Moment hierarchy for a compass–Γ-type model on the rhombus-decorated tungsten carbide net, K = (−1, −1), Γ = 0.2

Spins 1/2 with Pauli matrices σ = (X, Y, Z) sit on the infinite tungsten carbide net with every bond replaced by two paths of two bonds. Its 3D cell has 14 sites (A1, A2, B1 to B12), and B7(0,−1,1) is B7 shifted by (0,−1,1) cells. Each cell's 24 bonds form two symmetry classes:
class 1, K₁ = −1: x-bonds A1–B1, A1–B2, A1–B3, A1–B4, A1–B10, A1–B11, A2–B5, A2–B6, A2–B7(0,−1,1), A2–B8(1,0,0), A2–B9, A2–B12(1,0,1) (making six-arm stars)
class 2, K₂ = −1: y-bonds A1–B5(0,0,−1), A1–B6(0,1,0), A1–B7, A1–B8, A1–B9, A1–B12; z-bonds A2–B1, A2–B2(1,0,0), A2–B3(0,−1,0), A2–B4(0,0,1), A2–B10(0,−1,1), A2–B11(1,0,1) (making six-arm stars)
H = Σ K σᵞᵢσᵞⱼ + Γ Σ (σᵅᵢσᵝⱼ + σᵝᵢσᵅⱼ) counts each bond once, with Γ = 0.2. Here γ is the bond's own axis, and α and β are the other two. Bound the ground-state energy per site, e.

Bounds and proved ranges are rounded outwards (lower ends down, upper ends up). Gaps and percentages come from the printed numbers.

Let k₁, k₂ be the means of ⟨σᵞσᵞ⟩ over each class and g₁, g₂ those of ⟨σᵅσᵝ + σᵝσᵅ⟩ over each class. Then e = −(6/7)k₁ − (6/7)k₂ + (6/35)g₁ + (6/35)g₂. A symmetry that permutes the bonds' axes permutes X, Y and Z with them, by a rotation that includes time reversal if the permutation is odd. One bond is diagonal in Bell states, with levels 1, 1, −1.4, −0.6. Term by term, e ≥ −(12/7) × 1.4 = −2.4000.

Any state bounds e from above. These repeat a unit along the given cell vectors, perhaps with commuting or disjoint gates on top, so that interval arithmetic can evaluate them on the infinite lattice.
optimized unit | repeated by | e ≤
14 unentangled spins | (1,0,0) (0,1,0) (0,0,1) | −1.0285
14 spins with 24 commuting gates exp(−iθSᶻSᶻ), one a bond, in local axes | (1,0,0) (0,1,0) (0,0,1) | −1.1134
one 15-site and one 13-site cluster | (1,0,0) (0,1,0) (0,0,2) | −1.0843
two 14-site clusters joined by four 4-site gates | (1,2,0) (1,0,0) (0,0,1) | −1.0950

The matrix ⟨P†Q⟩ over any list of operators is positive semidefinite in every state. A ground state averaged over symmetries keeps its energy, so entries can be equated under translations and 24 point operations, and many vanish or coincide by spin symmetries and time reversal. Optimizing over the remaining entries, or moments, is a semidefinite program, whose dual certificate is verified in interval arithmetic. Lists are centred on A1 and B1, with 1 included, and reach is the sum of an operator's sites' distances from the centre, in bonds. For example, with A1, B1, B7, B2 as sites 0 to 3, the matrix's real part includes
P \ Q | X₀ | X₁ | X₃ | iZ₀Z₁ | iZ₀Z₃
X₀ | 1 | k₁ | k₁ | ⟨Y₀Z₁⟩ | ⟨Y₀Z₁⟩
X₁ | k₁ | 1 | ⟨X₁X₃⟩ | ⟨Z₀Y₁⟩ | 0
X₃ | k₁ | ⟨X₁X₃⟩ | 1 | 0 | ⟨Z₀Y₁⟩
iZ₀Z₁ | ⟨Y₀Z₁⟩ | ⟨Z₀Y₁⟩ | 0 | 1 | ⟨Z₁Z₃⟩
iZ₀Z₃ | ⟨Y₀Z₁⟩ | 0 | ⟨Z₀Y₁⟩ | ⟨Z₁Z₃⟩ | 1

rung | operators added (how many at each centre) | moments | e ≥ | relative gap to −1.1134 | uncertified k₁, k₂, g₁, g₂ | seconds
1 | X, Y, Z to reach 1 (39+9); H's own bond strings to reach 1 (36+6) | 37 | −1.2608 | 13% | 0.66, 0.71, −0.31, −0.21 | <0.1
2 | X, Y, Z to reach 4 (297+378); H's own bond strings to reach 3 (72+72) | 1330 | −1.2608 | 13% | 0.66, 0.71, −0.31, −0.21 | 2
3 | other Pauli strings on bonds to reach 1 (72+12) | 1330 | −1.1448 | 2.8% | 0.34, 0.79, −0.82, −0.25 | 3
4 | other Pauli strings on bonds to reach 5 (504+264) | 3657 | −1.1438 | 2.7% | 0.33, 0.79, −0.84, −0.24 | 19

Starting from rung 3's −1.1448, each group of operators is either dropped or extended by one shell, and the extensions' gains were used to choose rung 4:
operators | e ≥ if dropped | next reach (how many) | moments | e ≥ if extended
X, Y, Z | −1.2608 | not run | – | –
H's own bond strings | −1.1448 | 5 (252+132) | 2644 | −1.1448
other Pauli strings on bonds | −1.2608 | 3 (144+144) | 1889 | −1.1440
Of the extensions that were run, that of other Pauli strings on bonds gains most, 0.0008 or 2.5% of that rung's gap.

Rung 4 raises the −2.4000 found by hand to −1.1438, with a separate certificate that isn't printed. So −1.1438 ≤ e ≤ −1.1134, which is 0.0849 to 0.1153 below the unentangled state's −1.0285. Diagonalizing 14 sites with periods (1,0,0) (0,1,0) (0,0,1) gives an uncertified −1.1246. Minimizing and maximizing a mean under rung 3 and e ≤ −1.1134 bounds it too.
symmetry-averaged mean | rung 4, uncertified | best trial state | proved range
k₁ | 0.326 | 0.142 | 0.104 to 0.657
k₂ | 0.792 | 0.920 | 0.485 to 0.960
g₁ | −0.837 | −1.077 | not run
g₂ | −0.243 | −0.112 | −0.561 to 0.057

At other values of Γ, rung 3 and a state with commuting gates, its repeating unit and angles chosen afresh for each row, give these bounds, beside the rung's uncertified means:
Γ | e ≥ | e ≤ | relative gap | k₁ | k₂ | g₁ | g₂
−0.4 | −1.4076 | −1.3220 | 6.5% | 0.40 | 0.64 | 0.91 | 0.60
−0.2 | −1.1671 | −1.1134 | 4.8% | 0.40 | 0.70 | 0.84 | 0.44
0 | −1.0406 | −0.9200 | 13% | 0.61 | 0.61 | 0.00 | 0.00
0.4 | −1.3572 | −1.3220 | 2.7% | 0.25 | 0.81 | −0.99 | −0.31
0.6 | −1.5843 | −1.5369 | 3.1% | 0.25 | 0.79 | −0.98 | −0.36
1 | −2.0598 | −1.9766 | 4.2% | 0.23 | 0.74 | −0.97 | −0.46